The best order of 4 unequal ions in a linear harmonic trap

4 classical particles move on the x axis: 2 of kind A (charge q = 1, trap energy 1.5x²), 1 of kind B (charge q = 2, trap energy 0.5x²) and 1 of kind C (charge q = 2, trap energy 2x²). A pair at distance r adds qq′/r. Find the order in the ground state, and enclose its energy E₀.

Bounds, including the cost of other orders, are rounded outwards (lower ones down, upper ones up), and the closest rival's energy down and its slack up. Percentages come from the printed bounds.

Clusters first. Write each trap energy as kx²/2. The k total 11, so Lagrange's identity bounds the trap energy below by Σ_pairs kk′r²/22, and each pair can be minimized alone.
pair | number | energy | best r | minimum
AA | 1 | (9/22)r² + 1/r | 1.069 | 1.4029
AB | 2 | (3/22)r² + 2/r | 1.943 | 1.5441
AC | 2 | (6/11)r² + 2/r | 1.224 | 2.4512
BC | 1 | (2/11)r² + 4/r | 2.224 | 2.6979
So E₀ ≥ 12.09. The sum of a triple's three such pair energies has the minimum (certified as below) AAB 4.691 (×1), AAC 6.914 (×1), BAC 6.882 (×2). Each pair lies in 2 triples, and dividing the total by 2 gives E₀ ≥ 12.68.

In a fixed order each pair energy is convex in x′ − x, so it lies above its tangent at trial positions, a constant force qq′/r². The particles then decouple. With G the net force on one from the others, minimizing kx²/2 − Gx gives E ≥ E_trial − Σ (kx − G)²/(2k) for that whole order. Take BAAC at −2, −0.63, 0.05, 0.94. For each later particle, a row gives the distance, the pair energy and the force on that particle.
B₁ | 1.37, 1.45985, 1.066 | 2.05, 0.97561, 0.476 | 2.94, 1.36054, 0.463
A₂ | 0.68, 1.47059, 2.163 | 1.57, 1.27389, 0.811
A₃ | 0.89, 2.24719, 2.525
particle | G | kx | slack
B₁ | −2.005 | −2 | 1.3×10⁻⁵
A₂ | −1.908 | −1.89 | 5.4×10⁻⁵
A₃ | 0.114 | 0.15 | 0.00022
C₄ | 3.799 | 3.76 | 0.00019
The rows' pair energies sum to 3.796 + 2.74448 + 2.24719, and the trap adds 4.36630. The minimum for BAAC is therefore in [13.1534, 13.1540].

trial for BAAC | lower | upper | gap/E₀
equal spacing 1 from −1.9, matched to the equilibrium | 11.1 | 13.8 | 21%
equilibrium rounded to 0.1 | 12.95 | 13.20 | 1.9%
equilibrium rounded to 0.01 | 13.15349 | 13.15398 | 0.0037%
equilibrium rounded to 0.001 | 13.1538377 | 13.1538429 | 4.0×10⁻⁵%
Measured from the final upper bound, the cluster bounds leave 8.1% and 3.6%.

The closest rival, AACB, taken at −1, −0.3, 0.5, 2.1, has the unbalanced forces −0.138, −0.531, 0.451, 0.018, so it can't go below its energy less its slack, 13.580 − 0.076 = 13.504. Certifying all 6 orders (up to reflection) at their equilibria, in interval arithmetic, took under 0.01 s.
rank | order | spacings | E, at least
1 | BAAC | 1.37, 0.68, 0.89 | 13.1538412
2 | AACB | 0.69, 0.85, 1.60 | 13.564
3 | ACAB | 0.87, 0.86, 1.38 | 13.611
4 | ABAC | 0.76, 0.85, 0.88 | 16.57
5 | AABC | 0.66, 0.78, 1.00 | 17.11
6 | ABCA | 0.75, 1.04, 0.84 | 17.17
The first equilibrium's energy is at most 13.1538413. So 13.1538412 ≤ E₀ ≤ 13.1538413, and the ground state is BAAC. Any inequivalent order costs at least 0.41 more, about 3.1% of E₀.